The second S° level of four bosons on a centre of charge 6, by projecting the repulsion

Four identical spinless bosons of unit mass and charge −1 move around a fixed charge Z = 6. In the continuum and in atomic units, H = Σᵢ(pᵢ²/2 − 6/rᵢ) + Σᵢ<ⱼ 1/rᵢⱼ. The sector S° has L = 0 and odd parity, with multiplets at E₁ ≤ E₂ ≤ …. Enclose E₂.

Bounds and ranges are rounded outwards (lower ends down, upper ends up), with the blocks' levels rounded down. The shares kept and each step's gap come from the printed numbers.

Without repulsion the orbitals lie at −18/n², and S° begins with 1s2p3p4p and 1s2p3d4d at −25.625; 1s2p3p5p and 1s2p3d5d at −25.22. So E₂ ≥ −25.625. As Z → ∞ the second level becomes 93.3% 1s2p3d4d and 6.7% 1s2p3p4p. The hydrogenic Slater integrals of 1s2p3d4d, in units of Z, are F⁰ = 59/243, G¹ = 112/2187 for 1s2p; F⁰ = 1819/16384, G² = 81/65536 for 1s3d; F⁰ = 121973/1953125, G² = 32192/48828125 for 1s4d; F⁰ = 207677/1953125, F² = 14502/390625, G¹ = 0.03737, G³ = 0.02180 for 2p3d; F⁰ = 14233/236196, F² = 773/59049, G¹ = 19120/1594323, G³ = 3920/531441 for 2p4d; F⁰ = 0.05330, F² = 0.01800, F⁴ = 0.009452, G⁰ = 0.005230, G² = 0.007196, G⁴ = 0.005864 for 3d4d.

For a projector P on pair functions, Cauchy–Schwarz gives 1/r₁₂ ≥ P(P r₁₂ P)⁻¹P (Bazley). With a single function this replaces ⟨1/r₁₂⟩ by 1/⟨r₁₂⟩. At Z = 6 the six pairs of 1s2p3d4d S° are:
pair | number | ⟨1/r₁₂⟩ | ⟨r₁₂⟩ | share kept
1s2p P° | 1 | F⁰ + G¹/3 = 1.559 | 0.8514 | 75%
1s3d D | 1 | F⁰ + G²/5 = 0.6676 | 1.768 | 85%
1s4d D | 1 | F⁰ + G²/5 = 0.3755 | 3.510 | 76%
2p3d D° | 1 | F⁰ − F²/5 − G¹/5 + 3G³/35 = 0.5598 | 2.025 | 88%
2p4d D° | 1 | F⁰ − F²/5 − G¹/5 + 3G³/35 = 0.3352 | 3.632 | 82%
3d4d Pᵉ | 1 | F⁰ + F²/7 − 4F⁴/21 − G⁰ − G²/7 + 4G⁴/21 = 0.2936 | 3.940 | 86%
Summed over pairs, that keeps 3.05 of a repulsion of 3.79. With 1s2p3p4p mixed in, the first-order repulsion is 0.63354Z = 3.80.

Let P cover all pairs from 1s, 2p–4p, 3d–4d, so that a boson outside this set feels no repulsion. Lower all omitted orbitals of each l to the first of them, written for instance ≥4f (Fox). This comparison Hamiltonian splits into blocks. The inner block, with all four in the set, has 26 states, starting at −22.619 and −22.443. The others have infinitely degenerate levels. Here are the lowest few, one for each symmetry of the core, which is named by its largest component:
1s2p P° + ≥4f, ≥4f: −21.266 − 18/16 − 18/16 ≥ −23.516
1s2p3p Pᵉ + ≥5p: −22.316 − 18/25 ≥ −23.036
1s2p3d D° + ≥5d: −22.229 − 18/25 ≥ −22.949
1s + ≥4f, ≥4f, ≥4f: −18.000 − 18/16 − 18/16 − 18/16 ≥ −21.375
The first undercuts −22.443, so E₂ ≥ −23.516.

Next we add hydrogenic shells or compact orbitals r^(l+j) exp(−4.8r), j = 0, 1, …, whose one-boson levels are also replaced by lower bounds. Compact (1,1) means one s and one p in all. At each step E₂ lies above the lesser of the two block columns, and below full CI in the same orbitals, all verified in interval arithmetic. Gaps are relative to 3.257, the best CI energy's rise above −25.625, and times leave out the integrals and the other moves.
step | added | states | inner block's second level | lowest other block | CI | gap | seconds | other moves tried, and their gaps
1 | 1s, 2p–4p, 3d–4d | 26 | −22.443 | P° + ≥4f, ≥4f at −23.516 | −21.948 | 48% | 0.2 | –
2 | 5p–6p, 5d–6d, 4f–5f, 5g | 1014 | −22.547 | Pᵉ + ≥7p at −22.669 | −22.324 | 11% | 0.6 | –
3 | compact (1,1) | 1412 | −22.469 | Pᵉ + ≥7p at −22.568 | −22.352 | 6.6% | 0.5 | 7p–8p, 7d: 6.7%
4 | 7p–8p, 7d | 3156 | −22.467 | Pᵉ + ≥9p at −22.420 | −22.353 | 3.5% | 0.9 | compact (2,2,1): 4.2%
5 | compact (2,2,1) | 5381 | −22.413 | D° + ≥8d at −22.365 | −22.363 | 1.5% | 2.2 | 9p, 8d: 3.4%
6 | compact (3,3,2,1) | 10658 | −22.396 | D° + ≥8d at −22.349 | −22.366 | 0.92% | 1.3 | 9p, 8d: 1.5%
7 | compact (5,4,3,2) | 19804 | −22.389 | D° + ≥8d at −22.342 | −22.367 | 0.68% | 5.9 | 9p, 8d: 0.92%
8 | compact (7,6,5,4,3) | 72632 | −22.381 | D° + ≥8d at −22.335 | −22.368 | 0.40% | 49 | 9p, 8d: 0.68%
Step 2 moves the limiting block's ≥4f to ≥6f for two bosons, worth 18(1/16 − 1/36 + 1/16 − 1/36) = 1.25, and the bound, now set by Pᵉ + ≥7p, gains 0.847. Step 4 moves the limiting block's ≥7p to ≥9p, worth 18(1/49 − 1/81) = 0.145, and the bound, now set by the inner block, gains 0.101. Thus −22.381 ≤ E₂ ≤ −22.368, from step 8.

These diagnostics are uncertified, and use unrounded values. The last CI state's repulsion of 2.71 comes mainly from the pair symmetries below. The fourth column is the share that the projection misses in each step's own CI state. The last is how far the second inner level, whichever state that then is, falls if this symmetry's repulsion is dropped.
symmetry | pairs | repulsion | missed at steps 1–8 | fall
P° | 1.16 | 1.28 | 20%, 13%, 4.9%, 4.8%, 2.3%, 1.6%, 1.2%, 0.78% | 2.03
D | 1.84 | 0.644 | 14%, 2.3%, 2.1%, 2.0%, 0.53%, 0.11%, 0.091%, 0.030% | 0.575
D° | 1.84 | 0.562 | 9.2%, 1.2%, 1.2%, 1.2%, 0.93%, 0.48%, 0.27%, 0.052% | 0.456
Pᵉ | 1.16 | 0.221 | 9.6%, 0.86%, 0.83%, 0.79%, 0.66%, 0.55%, 0.46%, 0.23% | 0.607
F° | 0.01 | 0.00166 | 27%, 11%, 11%, 11%, 10%, 6.2%, 3.3%, 0.74% | 0.00593
Fᵉ | 0.01 | 0.00144 | 9.8%, 9.1%, 9.1%, 9.1%, 8.8%, 6.6%, 4.3%, 1.1% | 0.00482
In all 0.011 is missed, 91% of it in P° pairs, against a last gap of 0.013. Traces aside, the CI state (in brackets, the inner block's) has 1.000 (1.000) s, 1.157 (1.150) p, 1.838 (1.845) d and 0.005 (0.005) f bosons, and in unscreened orbitals it includes 41% (41%) 1s2p3d5d, 34% (34%) 1s2p3d4d, 9.2% (9.3%) 1s2p4d5d and 4.1% (3.9%) 1s2p3p5p.

Only a core of unnatural parity couples with a free boson to S°. The S° continuum starts at the lowest Pᵉ level of three bosons, which a separate calculation puts in [−22.091, −22.090]. So E₂ is bound by 0.277 to 0.291. Step 8's other eigenvalues put E₁ in [−22.481, −22.467]. With the inner block's next level in place of its second, the lower bound on E₃ first clears −22.368 at step 5, with −22.365, and reaches −22.335 at step 8, which proves E₃ − E₂ ≥ 0.033.

Beyond first order, Δ = E₂ + (205/288)Z² − 0.63354Z lies in [−0.558, −0.544]. Projection and CI at other charges give:
Z = 4 (1s, 2p–12p, 3d–10d, 4f–7f, 5g–7g, 6h–7h + 9 compact): E₂ in [−9.448, −9.416], Δ in [−0.594, −0.561]
Z = 10 (1s, 2p–5p, 3d–5d, 4f–5f + 25 compact): E₂ in [−65.421, −65.389], Δ in [−0.576, −0.543]